Ground state of 23 particles with the inverse-cube repulsion 1/r³ in a 2D quartic trap

23 identical classical particles move in 2 dimensions, each with the energy U = ρ⁴/4 at distance ρ from the centre. Each of the 253 pairs adds v = 1/r³, with r the straight-line distance. Enclose the lowest energy E₀ over all configurations.

Bounds are rounded outwards (lower ones down, upper ones up). Gaps come from the printed bounds.

The tangent in r² at r = 2.03 gives v ≥ 0.29884 − 0.043513r² (rounded outwards). As Σ_pairs r² ≤ 23 Σρ², each particle is left with U − 1.000799ρ² ≥ −1.0016, and E₀ ≥ 52.5. A regular 23-gon at ρ = 2.1 has the distances 0.572, 1.133, 1.673, 2.182, 2.651, 3.07, 3.431, 3.729, 3.957, 4.112, 4.19. Unrounded, they give v = 5.35, 0.687, 0.213, 0.0962, 0.0537, 0.0346, 0.0248, 0.0193, 0.0161, 0.0144, 0.0136, with U = 4.862, so E₀ ≤ 262.

The best of 600 numerical descents (one mirror line), with its particles grouped by ρ, and with distances and energies from the unrounded positions:
particles | ρ | azimuths φ (°) | nearest r | ΣU | Σv within
2 | 0.4 to 0.42 | 70 250 | 0.825 | 0.015 | 1.781
8 | 1.03 to 1.3 | 27 70 113 159 205 250 296 342 | 0.86 to 0.88 | 4.031 | 13.457
13 | 1.95 to 2.14 | 0 27 55 86 113 141 168 195 223 250 278 306 333 | 0.86 to 0.95 | 55.266 | 17.615
Pairs between rows add 12.093 (1 with 2), 3.402 (1 with 3), 30.736 (2 with 3). The total, verified and rounded up, gives E₀ ≤ 138.40.

Let K(x, x′) = Σ_m K_m(ρ, ρ′) cos m(φ − φ′). If each K_m is a positive semidefinite form in a few functions of ρ, then Σ_ij K, with i = j included, is a sum of squares. Subtracting it and sharing the one-body terms among the pairs gives E₀ ≥ 253 min [v − 2K(x, x′) + W(x) + W(x′)] with W = [U − K(x, x)]/22. With functions adapted to the trial configuration above, a semidefinite program picks K at sampled positions, and the minimum is then bounded rigorously on small cells, and far out by the growth of U. Its dual, the relaxed optimum, is a pair distribution that no configuration need have. The table gives its (uncertified) particle count and mean ρ in zones cut midway between the rows above. Gaps are relative to 23a|v′(a)| = 102, with a = 0.878 the median nearest distance.
functions for m = 0, 1, … | relaxed optimum | lower bound | gap | seconds
3 2 1 1 1 | 0.04 at 0.29, 15.73 at 1.17, 7.23 at 1.91 | 92.2 | 45% | 4.6
4 3 2 2 2 1 1 | 2.79 at 0.6, 5.9 at 1.19, 14.31 at 1.83 | 116.7 | 21% | 6.0
6 4 4 3 3 3 2 2 1 1 1 | 1.19 at 0.24, 8.11 at 1.09, 13.7 at 1.97 | 133.89 | 4.4% | 9.0
8 6 6 5 5 4 4 4 3 3 2 2 2 1 1 1 | 2.52 at 0.5, 7.67 at 1.21, 12.81 at 2.03 | 137.58 | 0.80% | 11
10 9 8 8 7 7 6 6 5 5 4 4 4 3 3 3 2 2 2 1 1 1 | 2 at 0.42, 7.88 at 1.18, 13.12 at 2.02 | 137.92 | 0.47% | 27

A harmonic costs nothing on a thin ring where its own sum vanishes. On the trial's largest row, the unrounded angles give Σ_ij cos m(φ − φ′) = 0.02, 0.03, 0.02, 0.01, 0.09, 0.01, 0.02, 0.23, 0.03, 0.2, 0.92, 1.64, 158.86, 4.07 for m = 1 to 14. Of the best kernel's gap of 0.48 (with shares from unrounded values), 15% is the trial's Σ_ij K, led by m = 5 (4%). Passing from sampled positions to whole cells loses 51%, and the rest is pairs above the minimum.

The number n of particles with ρ < 1.625 is 10 in the trial and 9.88 in the best kernel's relaxed optimum. Once n is fixed, pairs with two, one or no particles there can have separate minima. For n = 10 a new kernel gives 45 × 0.547 + 130 × 0.5458 + 78 × 0.54389 ≥ 137.99. One more kernel is made for n = 0 to 9 together and one for n = 11 to 23 together (98 s in all), and each n takes the best bound from any kernel, the earlier ones included:
n | E, at least
0 to 7 | 138.90
8 | 138.53
9 | 138.15
10 | 137.99
11 | 138.12
12 | 138.35
13 to 23 | 138.58
Bounds above 138.40 rule out all but n = 9 to 12 for a ground state. In all, 137.99 ≤ E₀ ≤ 138.40, a gap of 0.40% against the tangent's 84%.